Adsorbed layer on the Lieb lattice, with V₁, V₂, V₃, V₃″, ε_A and ε_B

The infinite Lieb lattice consists of the integer points (x, y) with no odd coordinate (type A) or one (type B), with metric R² = x² + y². Each site has an occupation n = 0 or 1, and H = Σ V nᵢnⱼ, counting each pair once, with couplings labelled by symmetry class. A particle also costs ε_A on type A and ε_B on type B. The particles model adatoms on the top (A) and bridge (B) sites of an fcc(100) face, ignoring any lower symmetry of the substrate.

class | R² | example | pairs per site
1 | 1 | (0,0) to (1,0), A–B | 4/3
2 | 2 | (1,0) to (0,1), B–B | 4/3
3 | 4 | (0,0) to (2,0), A–A | 2/3
3″ | 4 | (0,1) to (2,1), B–B, no site at its midpoint | 2/3

Bound the least energy per site E₀ at each coverage θ from 0 to 1, for (V₁, V₂, V₃, V₃″, ε_A, ε_B) = (3, 2, −1, 1, 0, 0), (5, 4, 1, 2, 0, 5), (4, 1, 1, 2, 4, 0), (10, 1, 3, 6, 0, 8), (8, 1, 1, 1, 1, 0) and (6, 1, 4, 1, 0, 0).

With spatial averages θ = ⟨n⟩ and P = ⟨nᵢnⱼ⟩, the energy per site is E = (4/3)V₁P₁ + (4/3)V₂P₂ + (2/3)V₃P₃ + (2/3)V₃″P₃″ + (1/3)ε_A θ_A + (2/3)ε_B θ_B. An inequality that holds in every state of a small cluster can be averaged over all the cluster's symmetry images. That makes it a linear constraint on these moments in any configuration, periodic or not. Below, a, b, c, … are the values on a cluster's sites, in order, and brackets give the classes of their pairs. Coexisting domains of two structures attain the chord between their points (θ, E). Kanamori's method proves a chord to be E₀ by writing E minus the chord as a sum of nonnegative terms. Overall θ = (θ_A + 2θ_B)/3.

For (3, 2, −1, 1, 0, 0), E = 4P₁ + (8/3)P₂ − (2/3)P₃ + (2/3)P₃″. A search of periodic cells suggests these structures, with moments (θ_A, θ_B, P₁, P₂, P₃, P₃″):
I: the empty lattice; (0, 0, 0, 0, 0, 0); θ = 0, E = 0
II: particles on type A and vacancies on type B; (1, 0, 0, 0, 1, 0); θ = 1/3, E = −2/3
III: particles only at (0,0), (1,0), (0,2), with periods (2,2), (2,−2) (6-site √2×√2 cell); (1, 1/4, 1/4, 0, 1, 0); θ = 1/2, E = 1/3
IV: vacancies only where x ≡ 1 mod 2 (3-site cell); (1, 1/2, 1/2, 0, 1, 1/2); θ = 2/3, E = 5/3
V: vacancies only at (1,0), with periods (2,2), (2,−2) (6-site √2×√2 cell); (1, 3/4, 3/4, 1/2, 1, 1/2); θ = 5/6, E = 4
VI: the full lattice; (1, 1, 1, 1, 1, 1); θ = 1, E = 20/3

On the pair a (0,0), b (2,0) [types AA; in class 3], L₁ = ⟨b(1−a)⟩ = θ_A − P₃ ≥ 0.
Chord I–II is exact, as E + 2θ = (2/3)L₁ + (4/3)θ_B + 4P₁ + (8/3)P₂ + (2/3)P₃″ ≥ 0.
On the right triangle a (0,0), b (1,0), c (0,1) [types ABB; ab, ac in class 1; bc in 2], the integer N = a+b+c has ⟨N⟩ = θ_A + 2θ_B and ⟨N²⟩ = θ_A + 2θ_B + 4P₁ + 2P₂, so (N−1)(N−2) ≥ 0 gives L₂ = 1 − θ_A − 2θ_B + 2P₁ + P₂ ≥ 0.
Chord II–III is exact, as E − (6θ − 8/3) = 2L₂ + (2/3)P₂ + (2/3)(1 − P₃) + (2/3)P₃″ ≥ 0.
On (0,0), (1,0) [types AB; in class 1], L₃ = ⟨(1−a)(1−b)⟩ = 1 − θ_A − θ_B + P₁ ≥ 0.
On the square a (1,0), b (0,1), c (2,1), d (1,2) [types BBBB; ab, ac, bd, cd in 2; ad, bc in 3″], N = a+b+c+d has ⟨N⟩ = 4θ_B and ⟨N²⟩ = 4θ_B + 8P₂ + 4P₃″, so (N−1)(N−2) ≥ 0 gives L₄ = 1 − 4θ_B + 4P₂ + 2P₃″ ≥ 0.
Chord III–IV is exact, as E − (8θ − 11/3) = (4/3)L₂ + (4/3)L₃ + (1/3)L₄ + (2/3)(1 − P₃) ≥ 0.
On (1,0), (0,1) [types BB; in class 2], L₅ = ⟨(1−a)(1−b)⟩ = 1 − 2θ_B + P₂ ≥ 0.
On the sites of L₄, N = a+b+c+d has ⟨N⟩ = 4θ_B and ⟨N²⟩ = 4θ_B + 8P₂ + 4P₃″, so (N−2)(N−3) ≥ 0 gives L₆ = 3 − 8θ_B + 4P₂ + 2P₃″ ≥ 0.
Chord IV–V is exact, as E − (14θ − 23/3) = 4L₃ + (4/3)L₅ + (1/3)L₆ + (2/3)(1 − θ_A) + (2/3)(1 − P₃) ≥ 0.
On (0,1), (2,1) [types BB; in class 3″], L₇ = ⟨(1−a)(1−b)⟩ = 1 − 2θ_B + P₃″ ≥ 0.
Chord V–VI is exact, as E − (16θ − 28/3) = 4L₃ + (8/3)L₅ + (2/3)L₇ + (4/3)(1 − θ_A) + (2/3)(1 − P₃) ≥ 0.

So at chemical potential μ the ground state has θ = 1/3 for −2 < μ < 6, θ = 1/2 for 6 < μ < 8, θ = 2/3 for 8 < μ < 14 and θ = 5/6 for 14 < μ < 16. A linear program at fixed θ also bounds E₀, starting from the range that the one-site moments leave each term alone (Fréchet's inequalities). The table gives its bound at the θ of II, III, IV and V as larger clusters are admitted, and the worst gap there, relative to the 38/27 by which II beats a random arrangement with the same θ, which has E = 20/27.

θ | 1/3 | 1/2 | 2/3 | 5/6 | gap
each term alone (Fréchet) | −2/3 | −1/3 | 4/3 | 4 | 47%
plus L on ≤ 3 sites | −2/3 | 1/3 | 4/3 | 4 | 24%
plus L on ≤ 4 sites | −2/3 | 1/3 | 5/3 | 4 | 0

For (5, 4, 1, 2, 0, 5), E = (10/3)θ_B + (20/3)P₁ + (16/3)P₂ + (2/3)P₃ + (4/3)P₃″. The candidates are:
I: θ = 0, E = 0
VII: particles only where x + y ≡ 0 mod 4 (6-site √2×√2 cell); (1/2, 0, 0, 0, 0, 0); θ = 1/6, E = 0
II: θ = 1/3, E = 2/3
III: θ = 1/2, E = 19/6
IV: θ = 2/3, E = 19/3
V: θ = 5/6, E = 23/2
VI: θ = 1, E = 52/3

Chord I–VII is exact, as E = (10/3)θ_B + (20/3)P₁ + (16/3)P₂ + (2/3)P₃ + (4/3)P₃″ ≥ 0.
On the sites of L₁, L₈ = ⟨(1−a)(1−b)⟩ = 1 − 2θ_A + P₃ ≥ 0.
Chord VII–II is exact, as E − (4θ − 2/3) = (2/3)L₈ + (2/3)θ_B + (20/3)P₁ + (16/3)P₂ + (4/3)P₃″ ≥ 0.
Chord II–III is exact, as E − (15θ − 13/3) = (10/3)L₂ + (2/3)L₈ + (1/3)(1 − θ_A) + 2P₂ + (4/3)P₃″ ≥ 0.
Chord III–IV is exact, as E − (19θ − 19/3) = (8/3)L₂ + (4/3)L₃ + (2/3)L₄ + (2/3)L₈ + (1 − θ_A) ≥ 0.
Chord IV–V is exact, as E − (31θ − 43/3) = (20/3)L₃ + (8/3)L₅ + (2/3)L₆ + (2/3)L₈ + (7/3)(1 − θ_A) ≥ 0.
Chord V–VI is exact, as E − (35θ − 53/3) = (20/3)L₃ + (16/3)L₅ + (4/3)L₇ + (2/3)L₈ + (11/3)(1 − θ_A) ≥ 0.
So θ = 1/6 for 0 < μ < 4, θ = 1/3 for 4 < μ < 15, θ = 1/2 for 15 < μ < 19, θ = 2/3 for 19 < μ < 31 and θ = 5/6 for 31 < μ < 35.

For (4, 1, 1, 2, 4, 0), E = (4/3)θ_A + (16/3)P₁ + (4/3)P₂ + (2/3)P₃ + (4/3)P₃″. The candidates are:
I: θ = 0, E = 0
VIII: particles only at (1,0), with periods (2,2), (2,−2) (6-site √2×√2 cell); (0, 1/4, 0, 0, 0, 0); θ = 1/6, E = 0
IX: particles only where x − y ≡ 1 mod 4 (6-site √2×√2 cell); (0, 1/2, 0, 1/4, 0, 0); θ = 1/3, E = 1/3
X: particles only at (0,0), (2,1), (1,2), (3,2), (2,3), with periods (4,0), (0,4) (12-site 2×2 cell); (1/4, 1/2, 0, 1/4, 0, 0); θ = 5/12, E = 2/3
XI: vacancies on type A and particles on type B; (0, 1, 0, 1, 0, 1); θ = 2/3, E = 8/3
XII: vacancies only where x + y ≡ 0 mod 4 (6-site √2×√2 cell); (1/2, 1, 1/2, 1, 0, 1); θ = 5/6, E = 6
VI: θ = 1, E = 10

Chord I–VIII is exact, as E = (4/3)θ_A + (16/3)P₁ + (4/3)P₂ + (2/3)P₃ + (4/3)P₃″ ≥ 0.
Chord VIII–IX is exact, as E − (2θ − 1/3) = (1/3)L₄ + (2/3)θ_A + (16/3)P₁ + (2/3)P₃ + (2/3)P₃″ ≥ 0.
Chord IX–X is exact, as E − (4θ − 1) = (1/3)L₆ + (16/3)P₁ + (2/3)P₃ + (2/3)P₃″ ≥ 0.
Chord X–XI is exact, as E − (8θ − 8/3) = (4/3)L₂ + (4/3)L₇ + (8/3)P₁ + (2/3)P₃ ≥ 0.
Chord XI–XII is exact, as E − (20θ − 32/3) = (16/3)L₃ + (4/3)L₅ + (4/3)L₇ + (8/3)(1 − θ_B) + (2/3)P₃ ≥ 0.
Chord XII–VI is exact, as E − (24θ − 14) = (16/3)L₃ + (4/3)L₅ + (4/3)L₇ + (2/3)L₈ + (16/3)(1 − θ_B) ≥ 0.
So θ = 1/6 for 0 < μ < 2, θ = 1/3 for 2 < μ < 4, θ = 5/12 for 4 < μ < 8, θ = 2/3 for 8 < μ < 20 and θ = 5/6 for 20 < μ < 24.

For (10, 1, 3, 6, 0, 8), E = (16/3)θ_B + (40/3)P₁ + (4/3)P₂ + 2P₃ + 4P₃″. The candidates are:
I: θ = 0, E = 0
VII: θ = 1/6, E = 0
XIII: particles only where 2x + y ≡ 0 mod 4 (6-site cell); (1/2, 1/4, 0, 0, 1/4, 0); θ = 1/3, E = 11/6
X: θ = 5/12, E = 3
XIV: vacancies only at (0,0), (2,1), (1,2), (3,2), (2,3), with periods (4,0), (0,4) (12-site 2×2 cell); (3/4, 1/2, 1/4, 1/4, 1/2, 0); θ = 7/12, E = 22/3
XV: vacancies only where 2x + y ≡ 0 mod 4 (6-site cell); (1/2, 3/4, 1/4, 1/2, 1/4, 1/2); θ = 2/3, E = 21/2
XII: θ = 5/6, E = 52/3
VI: θ = 1, E = 26

Chord I–VII is exact, as E = (16/3)θ_B + (40/3)P₁ + (4/3)P₂ + 2P₃ + 4P₃″ ≥ 0.
On (0,0), (1,0), (2,0) [types ABA; ab, bc in 1; ac in 3], (a+b+c−1)(a+b+c−2) ≥ 0 gives L₉ = 1 − 2θ_A − θ_B + 2P₁ + P₃ ≥ 0.
On a (0,0), b (1,0), c (2,0), d (0,1), e (2,1), f (1,2) [types ABABBB; ab, ad, bc, ce in 1; bd, be, df, ef in 2; ac in 3; bf, de in 3″; ae, af, cd, cf in a further class 4, with R² = 5], N = 2a+2b+2c+d+e−f has ⟨N⟩ = 4θ_A + 3θ_B and ⟨N²⟩ = 8θ_A + 7θ_B + 24P₁ + 4P₂ + 8P₃ − 2P₃″, so (N−2)(N−3) ≥ 0 gives L₁₀ = 3 − 6θ_A − 4θ_B + 12P₁ + 2P₂ + 4P₃ − P₃″ ≥ 0.
Chord VII–XIII is exact, as E − (11θ − 11/6) = (4/3)L₉ + (1/6)L₁₀ + (26/3)P₁ + P₂ + (25/6)P₃″ ≥ 0.
Chord XIII–X is exact, as E − (14θ − 17/6) = (2/3)L₂ + (1/6)L₄ + 2L₉ + 8P₁ + (11/3)P₃″ ≥ 0.
On (1,0), (0,1), (2,1) [types BBB; ab, ac in 2; bc in 3″], (b+c−a)(b+c−a−1) ≥ 0 gives L₁₁ = θ_B − 2P₂ + P₃″ ≥ 0.
Chord X–XIV is exact, as E − (26θ − 47/6) = (14/3)L₂ + (7/18)L₆ + 2L₉ + (22/9)L₁₁ + (7/9)P₃″ ≥ 0.
Chord XIV–XV is exact, as E − (38θ − 89/6) = (2/3)L₂ + 8L₃ + (1/6)L₆ + (11/3)L₇ + 2L₉ ≥ 0.
On the sites of L₁₀, N = 2a+2b+2c+d+e−f has ⟨N⟩ = 4θ_A + 3θ_B and ⟨N²⟩ = 8θ_A + 7θ_B + 24P₁ + 4P₂ + 8P₃ − 2P₃″, so (N−4)(N−5) ≥ 0 gives L₁₂ = 10 − 14θ_A − 10θ_B + 12P₁ + 2P₂ + 4P₃ − P₃″ ≥ 0.
Chord XV–XII is exact, as E − (41θ − 101/6) = (26/3)L₃ + L₅ + (25/6)L₇ + (4/3)L₉ + (1/6)L₁₂ ≥ 0.
Chord XII–VI is exact, as E − (52θ − 26) = (40/3)L₃ + (4/3)L₅ + 4L₇ + 2L₈ + (16/3)(1 − θ_B) ≥ 0.
So θ = 1/6 for 0 < μ < 11, θ = 1/3 for 11 < μ < 14, θ = 5/12 for 14 < μ < 26, θ = 7/12 for 26 < μ < 38, θ = 2/3 for 38 < μ < 41 and θ = 5/6 for 41 < μ < 52. At θ = 5/12 the linear program's bound, with Fréchet's inequalities always kept, drops from 3 to 17/6 without L₂. No other single L matters there.

For (8, 1, 1, 1, 1, 0), E = (1/3)θ_A + (32/3)P₁ + (4/3)P₂ + (2/3)P₃ + (2/3)P₃″. The candidates are:
I: θ = 0, E = 0
VIII: θ = 1/6, E = 0
XVI: particles only at (0,0), (2,1), (2,3), with periods (4,0), (0,4) (12-site 2×2 cell); (1/4, 1/4, 0, 0, 0, 0); θ = 1/4, E = 1/12
X: θ = 5/12, E = 5/12
XI: θ = 2/3, E = 2
XII: θ = 5/6, E = 15/2
VI: θ = 1, E = 41/3

Chord I–VIII is exact, as E = (1/3)θ_A + (32/3)P₁ + (4/3)P₂ + (2/3)P₃ + (2/3)P₃″ ≥ 0.
Chord VIII–XVI is exact, as E − (θ − 1/6) = (1/6)L₄ + (32/3)P₁ + (2/3)P₂ + (2/3)P₃ + (1/3)P₃″ ≥ 0.
On a (0,0), b (1,0), c (2,0), d (0,1), e (2,1), f (0,2) [types ABABBA], add these lines, whose means follow the arrows:
  −(a + c) → −2θ_A
  −(b + d) → −2θ_B
  ab + ad + bc + ce + df → 5P₁
  bd + be → 2P₂
  ac + af → 2P₃
  cd − ef → 0, in class 4
Over 2⁶ states the least sum is −1, so L₁₃ = 1 − 2θ_A − 2θ_B + 5P₁ + 2P₂ + 2P₃ ≥ 0.
Chord XVI–X is exact, as E − (2θ − 5/12) = (1/4)L₄ + (1/6)L₁₃ + (59/6)P₁ + (1/3)P₃ + (1/6)P₃″ ≥ 0.
Chord X–XI is exact, as E − ((19/3)θ − 20/9) = (4/3)L₂ + (2/3)L₇ + (2/9)L₉ + (68/9)P₁ + (4/9)P₃ ≥ 0.
Chord XI–XII is exact, as E − (33θ − 20) = (32/3)L₃ + (4/3)L₅ + (2/3)L₇ + (22/3)(1 − θ_B) + (2/3)P₃ ≥ 0.
Chord XII–VI is exact, as E − (37θ − 70/3) = (32/3)L₃ + (4/3)L₅ + (2/3)L₇ + (2/3)L₈ + 10(1 − θ_B) ≥ 0.
So θ = 1/6 for 0 < μ < 1, θ = 1/4 for 1 < μ < 2, θ = 5/12 for 2 < μ < 19/3, θ = 2/3 for 19/3 < μ < 33 and θ = 5/6 for 33 < μ < 37.

For (6, 1, 4, 1, 0, 0), E = 8P₁ + (4/3)P₂ + (8/3)P₃ + (2/3)P₃″. The candidates are:
I: θ = 0, E = 0
XVI: θ = 1/4, E = 0
X: θ = 5/12, E = 1/3
XI: θ = 2/3, E = 2
XII: θ = 5/6, E = 6
VI: θ = 1, E = 38/3

Chord I–XVI is exact, as E = 8P₁ + (4/3)P₂ + (8/3)P₃ + (2/3)P₃″ ≥ 0.
Chord XVI–X is exact, as E − (2θ − 1/2) = (1/6)L₄ + (1/3)L₁₃ + (19/3)P₁ + 2P₃ + (1/3)P₃″ ≥ 0.
Chord X–XI is exact, as E − ((20/3)θ − 22/9) = (4/3)L₂ + (2/3)L₇ + (4/9)L₉ + (40/9)P₁ + (20/9)P₃ ≥ 0.
Chord XI–XII is exact, as E − (24θ − 14) = 8L₃ + (4/3)L₅ + (2/3)L₇ + 4(1 − θ_B) + (8/3)P₃ ≥ 0.
Chord XII–VI is exact, as E − (40θ − 82/3) = 8L₃ + (4/3)L₅ + (2/3)L₇ + (8/3)L₈ + (44/3)(1 − θ_B) ≥ 0.
So θ = 1/4 for 0 < μ < 2, θ = 5/12 for 2 < μ < 20/3, θ = 2/3 for 20/3 < μ < 24 and θ = 5/6 for 24 < μ < 40.

The searches whose results were kept took 0.4 s.